Error bounds on the dipole moment μ_z of HAlF⁺

HAlF⁺ is linear, in the order H–Al–F along z. It has Al–H = 1.55 Å and Al–F = 1.62 Å. Ĥ is the Coulomb Hamiltonian of 10 electrons (12 more are frozen) in 8 orbitals: 5σ² 6σ² 2π⁴ 7σ² of Hartree–Fock (RHF) in cc-pVDZ, and the span of their 3 most occupied MP2 natural virtuals. Its rounded integrals define a finite-basis problem, not the continuum one. Energies are in mEh, with totals counted from E(RHF) = −341.693 Eh. The Fock levels are 5σ −1810 (91% on F), 6σ −931 (82% on F), 2π −880 (96% on F), 7σ −789 (50% on H), 8σ 457 and 3π 727. Percentages are uncertified weights of orbitals on atoms and, below, of vectors in excitations i → a of the RHF determinant (only the largest are listed).

ψ is the lowest of 328 ¹A₁ states (in C₂v), and A is the dipole moment μ_z, Σqz over all charges q, about the centre of nuclear charge (in D). Operators are projected on these states. Enclose ⟨A⟩ in ψ from the means E, a and standard deviations σ, Δ of Ĥ, A in trial states φ: configuration interaction truncated by excitation rank. A sharp floor under the second level may be used. Bounds are rounded outwards. Widths are taken from the printed bounds; other table entries, intermediate steps and diagnostics use unrounded values.

As an exception, ratios quoted in the text come from the printed numbers. Bounds on sin θ and the margin after ± are rounded up, and the worst-case cos θ down.

The one-electron matrix of A has the rounded eigenvalues −6.45, −5.06 (×2), −3.71, −3.26 (×2), −0.89, 8.41, and the frozen electrons add 17.08. Filling the unrounded ones from either end with 5 pairs gives A₋ = −30.1 ≤ A ≤ A₊ = 11.7. Shell by shell, RHF gives 17.081 (frozen electrons) − 2×4.640 (5σ) − 2×4.340 (6σ) − 4×4.778 (2π) + 2×7.508 (7σ) ≈ −4.98. The determinant's Δ² = 2×1.92² (7σ → 8σ) + 4×0.649² (2π → 3π) + 2×0.795² (6σ → 8σ) + 2×0.409² (5σ → 8σ) ≈ 3.3², and its σ² = 552² is 44% 2π² → 3π², 36% 6σ 2π → 8σ 3π and 6.6% 6σ² → 8σ². The second ¹A₁ level (54% 6σ → 8σ), rounded down, is β = 832. A verified Cholesky factorization of Ĥ − β plus a rank-one term proves that only ψ lies below it (this step needs the whole matrix, and is not timed below).

Write ψ = φ cos θ + χ sin θ, with χ ⊥ φ. Any admixture of levels above β adds to the spread of φ's energy, so (Temple, Eckart) tan θ ≤ σ/(β − E), which for CISD is 147.2/(832 + 92.9): at worst, sin θ = 0.1572 and cos θ = 0.9875. If B ⪰ 0 has mean b in φ, Cauchy–Schwarz gives ⟨B⟩ ≥ ⟨ψ|B|φ⟩²/b ≥ (b cos θ − Δ sin θ)²/b for a positive bracket (Weinhold). Here a = −4.82 and Δ = 3.084. For B = A + 30.1 the bracket is 25.28×0.9875 − 3.084×0.1572 = 24.48, so ⟨A⟩ ≥ −30.1 + 24.48²/25.28 ≈ −6.4. For B = 11.7 − A the bracket is 16.52×0.9875 − 3.084×0.1572 = 15.83, so ⟨A⟩ ≤ 11.7 − 15.83²/16.52 ≈ −3.4. Without Δ, the bound a ± (A₊ − A₋) sin θ = −4.82 ± 6.57 is 4.4 times as wide.

The same steps for each trial state, with the milliseconds taken to find it, give:
φ | dimension | ms | E | σ | a | Δ | sin θ ≤ | lower | upper
RHF | 1 | <0.1 | 0.0 | 552 | −4.98 | 3.27 | 0.553 | −15.6 | 3.0
CISD | 44 | 0.3 | −92.9 | 147 | −4.82 | 3.08 | 0.158 | −6.4 | −3.4
CISDT | 127 | 0.7 | −93.7 | 128 | −4.85 | 3.07 | 0.137 | −6.2 | −3.7
CISDTQ | 251 | 3 | −96.6 | 29.0 | −4.83 | 3.06 | 0.0313 | −5.05 | −4.62
CISDTQ5 | 309 | 4 | −96.8 | 9.81 | −4.83 | 3.06 | 0.0106 | −4.90 | −4.76

The RHF value, −4.978, is first excluded by CISDTQ5, and that proves that correlation in this space raises ⟨A⟩ by 0.07 to 0.22 D. ⟨A⟩ is negative, as CISD is the first to prove. The width at CISDTQ5 is 95% of 0.148, the distance from RHF's −4.978 to the uncertified true −4.830.

Diagonalization (uncertified) gives E₀ = −96.77 and ⟨A⟩ = −4.830, and locates the slack. For some of the trial states, the table compares the bound on sin θ that an exact E₀ would allow with the true value, and then shows what the error χ is made of and how much it changes ⟨A⟩:
φ | E − E₀ | Eckart's √((E − E₀)/(β − E₀)) | true sin θ | χ | unsigned cosine of χ and (A − a)φ | linear term, sin 2θ ⟨χ, Aφ⟩ | ⟨A⟩ − a
CISD | 3.9 | 0.065 | 0.028 | 73% quadruples | 0.11 | −0.018 | −0.013
CISDT | 3.1 | 0.058 | 0.025 | 91% quadruples | 0.099 | 0.015 | 0.019
CISDTQ | 0.12 | 0.012 | 0.0042 | 85% 5-fold excitations | 0.053 | −0.0014 | −0.0012
CISDTQ5 | 0.013 | 0.0038 | 0.0014 | 98% 6-fold excitations | 0.024 | 0.00020 | 0.00022

At CISDT, the bound on sin θ is 5.5 times the truth: it allows for an error only 929 above E₀, while the root-mean-square excitation is 5110. For CISDT, (A − a)φ is 92% singles and χ mainly quadruples, and taking the two as parallel overstates the linear term 10-fold.

With CISDTQ5's sin θ ≤ 0.0106, other observables are bounded too:
observable | range | RHF | a | Δ | lower | upper
number of promoted electrons, the total occupation of the orbitals that RHF leaves empty | [0, 6] | 0 | 0.064 | 0.358 | 0.056 | 0.072
occupation of 8σ, the number of electrons in that orbital | [0, 2] | 0 | 0.0225 | 0.177 | 0.0189 | 0.0265

Varying Al–F, with new orbitals, CISDTQ5 gives:
Al–F | β − E | σ | sin θ ≤ | range | a | Δ | lower | upper
1.40 Å | 1062 | 8.07 | 0.00760 | [−27, 11] | −3.906 | 2.74 | −3.950 | −3.863
1.62 Å | 929 | 9.81 | 0.0106 | [−30.1, 11.7] | −4.83 | 3.06 | −4.90 | −4.76
1.90 Å | 743 | 10.8 | 0.0146 | [−34.3, 12.4] | −6.08 | 3.66 | −6.19 | −5.96
2.20 Å | 560 | 11.4 | 0.0205 | [−39.3, 12.8] | −7.23 | 4.44 | −7.43 | −7.04
2.60 Å | 376 | 13.7 | 0.0364 | [−46.9, 12.5] | −7.78 | 5.37 | −8.23 | −7.36

So ⟨A⟩ falls at each step up to 2.20 Å.